Ground-state bootstrap of two coupled Kerr oscillators with two-photon driving

Bosonic modes a and b have, with no cut-off on the number of quanta,
  H = a†²a² − a†a − 3(a†² + a²) + 0.5b†²b² + 2b†b − (b†² + b²) + (a†b + b†a).
Bound its lowest eigenvalue E₀ on both sides.

Bounds, including derived ones, are rounded outwards (lower ones down, upper ones up). Widths and growth factors come from the printed numbers, and keep two significant digits.

Means are taken in a ground state, averaged over (a, b) → (−a, −b) and complex conjugation, so they are real. The equations of motion are
  [a, H] = 2a†a² − 6a† − a + b
  [b, H] = b†b² + a − 2b† + 2b
Stationarity, ⟨[O, H]⟩ = 0, gives
  O = a²: 4⟨a†a³⟩ − 12⟨a†a⟩ + 2⟨ab⟩ − 6 = 0
  O = a†b: −2⟨a†b†a²⟩ + ⟨b†²ab⟩ + ⟨a†a⟩ + 4⟨ab⟩ + 3⟨b†a⟩ − ⟨b†b⟩ = 0
  O = ab: 2⟨a†a²b⟩ + ⟨b†ab²⟩ + ⟨a²⟩ + ⟨ab⟩ − 8⟨b†a⟩ + ⟨b²⟩ = 0
  O = b²: 2⟨b†b³⟩ + 2⟨ab⟩ + 5⟨b²⟩ − 4⟨b†b⟩ − 2 = 0
No operator lowers the ground energy, so ⟨O†[H, O]⟩ ≥ 0:
  O = a: −2⟨a†²a²⟩ + 6⟨a²⟩ + ⟨a†a⟩ − ⟨b†a⟩ ≥ 0
  O = a†: 2⟨a†²a²⟩ − 6⟨a²⟩ + 3⟨a†a⟩ + ⟨b†a⟩ − 1 ≥ 0
  O = b: −⟨b†²b²⟩ − ⟨b†a⟩ + 2⟨b²⟩ − 2⟨b†b⟩ ≥ 0
  O = b†: ⟨b†²b²⟩ + ⟨b†a⟩ − 2⟨b²⟩ + 4⟨b†b⟩ + 2 ≥ 0
  O = a†a: 12⟨a²⟩ − ⟨b†a⟩ ≥ 0
  O = a†b: 2⟨a†²b†a²b⟩ − ⟨a†b†²ab²⟩ − ⟨a†b†a²⟩ − 6⟨b†a²b⟩ + 2⟨a†ab²⟩ + ⟨a†b†ab⟩ + ⟨b†²ab⟩ − ⟨b†²b²⟩ − ⟨b†a⟩ + 2⟨b²⟩ − 3⟨b†b⟩ ≥ 0

For a short certificate, H equals −16.01 + Σ v†Gv, where the positive pivots of G's Gaussian elimination show that it is a sum of squares:
  v = (b², a², a†a, a†², 1), G = [0.5, 0, 0, 0, −0.8038; 0, 0.71733, 0.09407, 0, −3.087; 0, 0.09407, 0.2445, −0.09407, −0.95963; 0, 0, −0.09407, 0.03817, 0.22504; −0.8038, −3.087, −0.95963, 0.22504, 15.90748], pivots ≈ 0.50, 0.72, 0.23, 5.4×10⁻⁵, 0.0036
    v†Gv = a†²a² + 0.5b†²b² − 3.0501(a†² + a²) − 1.52208a†a − 0.8038(b†² + b²) + 15.98382
  v = (b, a, b†, a†), G = [1.9796, 1.01, −0.1962, 0.09959; 1.01, 0.5163, −0.09959, 0.0501; −0.1962, −0.09959, 0.0204, −0.01; 0.09959, 0.0501, −0.01, 0.00578], pivots ≈ 2.0, 9.9×10⁻⁴, 6.9×10⁻⁴, 1.8×10⁻⁴
    v†Gv = 0.0501(a†² + a²) + 0.52208a†a + (a†b + b†a) − 0.1962(b†² + b²) + 2b†b + 0.02618
So E₀ ≥ −16.01.

By themselves, squares O†O with O above degree 2 add nothing, since their leading terms can't cancel. They count in the rows that impose both ⟨O†O⟩ ≥ 0 and ⟨O†[H, O]⟩ ≥ 0. The table has the least and greatest ⟨H⟩ that the constraints allow, for all O up to a degree, from exactly checked semidefinite duals. The width between them is relative to 0.0642, the best upper bound's gain over the best coherent state, whose energy is about −15.8131.

constraints | free moments | lower | upper | width | seconds
squares only | 25 | −15.9351 | none | — | 0.03
both, degree 2 | 35 | −15.9322 | −6.5600 | 150 | 0.1
both, degree 3 | 76 | −15.8810 | −15.8667 | 0.22 | 0.7
both, degree 4 | 138 | −15.8772750 | −15.877206 | 0.0011 | 6
both, degree 5 | 225 | −15.8772685737 | −15.877209 | 9.3×10⁻⁴ | 50

A trial state with 30 oscillator states a mode gives E₀ ≤ −15.8772685735. With constraints left out at degree 4, each bound's distance from the opposite end of the best interval, [−15.8772685737, −15.8772685735], grows by the factor in brackets:

restriction | lower | upper
O above degree 2 only annihilates | −15.8844 (×1100) | −15.8041 (×1200)
O above degree 2 has at most one creation operator | −15.87746 (×30) | −15.8759 (×22)
no O above degree 2 mixes modes | −15.87767 (×62) | −15.8706 (×110)
⟨O†[H, O]⟩ ≥ 0 only to degree 3, stationarity kept | −15.8772751 (×1.0) | −15.877206 (×1.0)
⟨O†O⟩ only to degree 3 | −15.87748 (×33) | −15.87700 (×4.3)

With ⟨H⟩ at most the trial state's energy, the constraints bound other means, beside uncertified values.

mean of | certified at degree 4 | an optimum with squares only
a†a | [3.87585, 3.87588] | 3.91
b†b | [1.53847, 1.53850] | 1.53
a†²a² | [14.54465, 14.54476] | 14.50
a†² + a² | [7.61263, 7.61266] | 7.60
a†b + b†a | [−4.87668, −4.87663] | −4.88
a†b† + ab | [−4.87460, −4.87457] | −4.84
a†b†ab | [5.95793, 5.95800] | 5.89

The best coherent state, rounded to a = 2 and b = −1.3, gives E₀ ≤ −15.7719. The ratio ⟨a†²a²⟩/⟨a†a⟩² is in [0.9681, 0.9683], so the number distribution is narrower than Poisson's. The covariance of a†a and b†b is negative, in [−0.00512, −0.00487].